Moment hierarchy for the spin-2 Heisenberg model on the stacked breathing kagome lattice, J = (1, 0.8, 0.2)

Spins 2 sit on the infinite stacked breathing kagome lattice (identical layers directly above each other). Its 3D cell has three sites (A1 to A3), and A2(1,−1,0) is A2 shifted by (1,−1,0) cells. Each cell's nine bonds form three symmetry classes:
class 1, J₁ = 1: A1–A2, A1–A3, A2–A3 (in a layer, making triangles)
class 2, J₂ = 0.8: A1–A2(1,−1,0), A1–A3(0,−1,0), A2–A3(−1,0,0) (in a layer, making triangles)
class 3, J₃ = 0.2: A1–A1(0,0,1), A2–A2(0,0,1), A3–A3(0,0,1) (between layers, making chains)
H = Σ J Sᵢ·Sⱼ counts each bond once, with ħ = 1. Bound the ground-state energy per site, e.

Bounds and proved ranges are rounded outwards (lower ends down, upper ends up), and a tiny safety margin can shift even round values. Gaps and percentages come from the printed numbers.

Let c₁, c₂, c₃ be the means of ⟨S·S⟩ over each class. Then e = c₁ + 0.8 c₂ + 0.2 c₃. Adding angular momenta shows 2c₃ ≥ −10 on a two-arm star (A1, A1(0,0,1), A1(0,0,−1)), 3c₂ ≥ −9 on a triangle (A1, A3(0,−1,0), A2(1,−1,0)) and 3c₁ ≥ −9 on a triangle (A1, A2, A3). Multiplying by 0.1, 4/15 and 1/3 and summing gives e ≥ −6.4000.

Any state bounds e from above. These repeat a unit along the given cell vectors, perhaps with commuting or disjoint gates on top, so that interval arithmetic can evaluate them on the infinite lattice.
optimized unit | repeated by | e ≤
six unentangled spins | (1,0,0) (0,1,0) (0,0,2) | −4.4 + 10⁻⁶
six spins with 18 commuting gates exp(−iθSᶻSᶻ), one a bond, in local axes | (1,0,0) (0,1,0) (0,0,2) | −4.8083
four 6-site clusters | (1,0,2) (1,0,−2) (1,−2,0) | −4.7057
four 6-site clusters joined by eight 2-site gates | (1,0,2) (1,0,−2) (1,−2,0) | −4.7813

The matrix ⟨P†Q⟩ over any list of operators is positive semidefinite in every state. A ground state averaged over symmetries keeps its energy, so entries can be equated under translations and 12 point operations, and many vanish or coincide by spin symmetries and time reversal. Optimizing over the remaining entries, or moments, is a semidefinite program, whose dual certificate is verified in interval arithmetic. The list is centred on A1, with 1 included, and reach is the sum of an operator's sites' distances from the centre, in bonds. For example, with A1, A2, A3(0,−1,0) as sites 0 to 2, the matrix's real part, summed over components, includes
P \ Q | S₀ | S₁ | S₂ | iS₀×S₁ | iS₀×S₂
S₀ | 6 | c₁ | c₂ | −c₁ | −c₂
S₁ | c₁ | 6 | ⟨S₁·S₂⟩ | c₁ | 0
S₂ | c₂ | ⟨S₁·S₂⟩ | 6 | 0 | c₂
iS₀×S₁ | −c₁ | c₁ | 0 | 36 − c₁ − ⟨(S₀·S₁)²⟩ | 6⟨S₁·S₂⟩ − Re⟨(S₀·S₁)(S₀·S₂)⟩
iS₀×S₂ | −c₂ | 0 | c₂ | 6⟨S₁·S₂⟩ − Re⟨(S₀·S₁)(S₀·S₂)⟩ | 36 − c₂ − ⟨(S₀·S₂)²⟩

rung | operators added (how many) | moments | e ≥ | relative gap to −4.8083 | uncertified c₁, c₂, c₃ | seconds
1 | Sᵢ to reach 1 (7) | 8 | −6.6001 | 37% | −3.00, −3.00, −6.00 | <0.1
2 | Sᵢ to reach 3 (65) | 84 | −6.6001 | 37% | −3.00, −3.00, −6.00 | <0.1
3 | Sᵢ·Sⱼ on bonds to reach 3 (34) | 173 | −6.6001 | 37% | −3.00, −3.00, −6.00 | <0.1
4 | Sᵢ×Sⱼ on bonds to reach 4 (42) | 371 | −5.2236 | 8.6% | −2.55, −2.45, −3.61 | 0.4
5 | rank-2 SᵢSⱼ on bonds to reach 3 (34) | 371 | −5.2236 | 8.6% | −2.55, −2.45, −3.61 | 0.4
6 | products of spins two steps apart to reach 2 (93) | 995 | −5.1954 | 8.1% | −2.54, −2.43, −3.57 | 2
7 | three-spin products to reach 2 (60) | 1341 | −5.1396 | 6.9% | −2.49, −2.40, −3.64 | 2
8 | Sᵢ·Sⱼ on bonds to reach 4 (42); Sᵢ×Sⱼ on bonds to reach 6 (130); rank-2 SᵢSⱼ on bonds to reach 4 (42); three-spin products to reach 3 (164) | 4021 | −5.0875 | 5.8% | −2.47, −2.36, −3.65 | 30
Rank 2 is the symmetric traceless part of the tensor product, and pairs two steps apart get all three products. Three-spin products live on connected triples, as Sᵢ(Sⱼ·Sₖ) and Sᵢ·(Sⱼ×Sₖ). The levels of a two-arm star require 2c₃ ≥ −10, but rungs 1, 2 and 3 have −12.00, −12.00 and −12.00. Rung 4 has −7.22.

Starting from rung 7's −5.1396, each group of operators is either dropped or extended by one shell, and the extensions' gains were used to choose rung 8:
operators | e ≥ if dropped | next reach (how many) | moments | e ≥ if extended
Sᵢ | −5.2600 | 4 (137) | 2251 | −5.1351
Sᵢ·Sⱼ on bonds | −5.1714 | 4 (42) | 1403 | −5.1395
Sᵢ×Sⱼ on bonds | −5.2629 | 5 (108) | 2303 | −5.1137
rank-2 SᵢSⱼ on bonds | −5.1398 | 4 (42) | 1403 | −5.1396
products of spins two steps apart | −5.1842 | 3 (141) | 1777 | −5.1344
three-spin products | −5.1954 | 3 (164) | 2677 | −5.0973
Dropping Sᵢ×Sⱼ on bonds costs most, 0.1233 or 37% of that rung's gap. Of the extensions that were run, that of three-spin products gains most, 0.0423 or 13% of that rung's gap.

Rung 8 raises the −6.4000 worked out above to −5.0875, with a separate certificate that isn't printed. So −5.0875 ≤ e ≤ −4.8083, which is 0.4083 to 0.6875 below the unentangled state's −4.4. Minimizing and maximizing a mean under rung 7 and e ≤ −4.8083 bounds it too.
symmetry-averaged mean | rung 8, uncertified | best trial state | proved range
c₁ | −2.470 | −2.287 | −2.803 to −1.930
c₂ | −2.359 | −2.195 | −2.746 to −1.721
c₃ | −3.652 | −3.829 | −4.574 to −1.163
S·S on A1–A2(0,0,1) (2 steps) | 1.754 | not run | 0.520 to 2.107
S·S on A1–A3(0,−1,1) (2 steps) | 1.752 | not run | 0.495 to 2.121
S·S on A1–A1(1,0,0) (3 steps) | −0.813 | not run | ≥ −4.816
S·S on A1–A2(1,0,1) (3 steps) | −0.891 | not run | not run
S·S on A1–A1(1,0,1) (4 steps) | 0.740 | not run | not run

At other values of J₂, rung 7 and a state with commuting gates, its repeating unit and angles chosen afresh for each row, give these bounds, beside the rung's uncertified means:
J₂ | e ≥ | e ≤ | relative gap | c₁ | c₂ | c₃ | S·S on A1–A2(0,0,1)
0.2 | −3.7926 | −3.5408 | 7.1% | −2.64 | −1.99 | −3.75 | 1.77
0.4 | −4.2144 | −3.9586 | 6.5% | −2.58 | −2.20 | −3.75 | 1.78
0.6 | −4.6675 | −4.3574 | 7.1% | −2.54 | −2.32 | −3.70 | 1.77
1 | −5.6252 | −5.2525 | 7.1% | −2.46 | −2.46 | −3.57 | 1.73
1.2 | −6.1210 | −5.7057 | 7.3% | −2.42 | −2.50 | −3.50 | 1.70
1.6 | −7.1366 | −6.6316 | 7.6% | −2.35 | −2.57 | −3.34 | 1.64